Smearing bounds for a quantum plasma of three species

Point charges Z fill space on a rigid background of charge density −3/(4πr_s³), with Coulomb forces, in Hartree units. We bound the ground-state energy per particle, ε, at r_s = 0.08, 0.5, 1.5 and 20.

Species | Fixed share | Z | Mass | Statistics
A | 0.4 | 1 | 1 | Bose
B | 0.3 | 2 | 2 | Fermi, one flavour
C | 0.3 | 4 | 4 | Bose

Bounds are rounded outwards (lower ones down, upper ones up), and each species' trial energy is rounded up. Gaps come from the printed numbers.

Following Lieb and Narnhofer, smear each charge over a radius R, with a share Q(y) of it within yR. By Newton's theorem that lowers the repulsion, and with the self-energies Z²α/R added the electrostatic energy is positive. Here α = (1 + ∫₀¹Q²/y² dy)/2. The background costs ZβR²/(2r_s³) more, with β = ∫₀¹y² dQ. The best R = r_s∛(Zα/β) bounds the potential energy by −cZ^(5/3)/r_s, where c = (3/2)∛(α²β).

(a) The density ∝ (1 + 3y²)(1 − y²)/y has Q = y² + y⁴ − y⁶, so Q²/y² = y² + 2y⁴ − y⁶ − 2y⁸ + y¹⁰. Then 2α = 1 + 1/3 + 2/5 − 1/7 − 2/9 + 1/11 = 5056/3465, and β = 1/2 + 2/3 − 3/4 = 5/12. So ∛(α/β) = 1.205 and c ≤ 0.9080.

(b) The density ∝ y²(1 + y²)(1 − y⁵) has Q = (84/67)y⁵ + (60/67)y⁷ − (42/67)y¹⁰ − (35/67)y¹², so Q²/y² = (7056/4489)y⁸ + (10080/4489)y¹⁰ + (3600/4489)y¹² − (7056/4489)y¹³ − (10920/4489)y¹⁵ − (4200/4489)y¹⁷ + (1764/4489)y¹⁸ + (2940/4489)y²⁰ + (1225/4489)y²². Then 2α = 1 + 784/4489 + 10080/49379 + 3600/58357 − 504/4489 − 1365/8978 − 700/13467 + 1764/85291 + 140/4489 + 1225/103247 = 1999420675/1683132594, and β = 60/67 + 140/201 − 35/67 − 30/67 = 125/201. So ∛(α/β) = 0.9848 and c ≤ 0.9047.

(c) The density ∝ (1 + y³)(1 − y⁴)/y has Q = (45/38)y² + (9/19)y⁵ − (15/38)y⁶ − (5/19)y⁹, so Q²/y² = (2025/1444)y² + (405/361)y⁵ − (675/722)y⁶ + (81/361)y⁸ − (360/361)y⁹ + (225/1444)y¹⁰ − (90/361)y¹² + (75/361)y¹³ + (25/361)y¹⁶. Then 2α = 1 + 675/1444 + 135/722 − 675/5054 + 9/361 − 36/361 + 225/15884 − 90/4693 + 75/5054 + 25/6137 = 8968878/6143137, and β = 45/76 + 45/133 − 45/152 − 45/209 = 4905/11704. So ∛(α/β) = 1.203 and c ≤ 0.9101.

The uniform ball has α = β = 3/5 and c = 9/10, the best of these. Here ⟨Z^(5/3)⟩ = 0.4 + 0.3 × 3.17480 + 0.3 × 10.0794 = 4.37626, which one radius for all would raise to ∛(⟨Z²⟩²⟨Z⟩) = ∛(6.4² × 2.2) = 4.48326. Ideal Fermi seas bound the kinetic energy by (0.3 × 0.232344)/r_s² = 0.0697032/r_s². From above, fermions take the best of a Fermi sea and a polarized determinant of Gaussians on a bcc lattice while bosons take a Bogoliubov state or a bcc crystal of Gaussians. The species are either mixed but independent, or apart in neutral domains, and the table has each one's energy per particle.

r_s | 0.08 | 0.5 | 1.5 | 20
ε ≥, uniform balls of one radius | −39.55 | −7.792 | −2.659 | −0.2016
ε ≥, (a) | −38.78 | −7.669 | −2.619 | −0.1986
ε ≥, (b) | −38.60 | −7.640 | −2.609 | −0.1978
ε ≥, (c) | −38.90 | −7.687 | −2.625 | −0.1990
ε ≥, uniform balls with R ∝ ∛Z | −38.35 | −7.599 | −2.595 | −0.1968
A mixed | −1.54 (Bogoliubov) | −0.328 (Bogoliubov) | −0.121 (Bogoliubov) | −0.0182 (crystal)
B mixed | 21.45 (sea) | −1.472 (crystal) | −0.804 (crystal) | −0.0834 (crystal)
C mixed | −43.78 (crystal) | −11.622 (crystal) | −4.315 (crystal) | −0.3564 (crystal)
ε ≤, mixed | −7.31 | −4.059 | −1.584 | −0.1392
A apart | −2.43 (Bogoliubov) | −0.538 (Bogoliubov) | −0.204 (Bogoliubov) | −0.0280 (crystal)
B apart | 63.42 (sea) | −1.455 (sea) | −1.084 (crystal) | −0.1254 (crystal)
C apart | −47.82 (crystal) | −13.803 (crystal) | −5.201 (crystal) | −0.4347 (crystal)
ε ≤, apart | 3.71 | −4.792 | −1.967 | −0.1792
best gap/(0.9⟨Z^(5/3)⟩/r_s) | 63% | 36% | 24% | 8.9%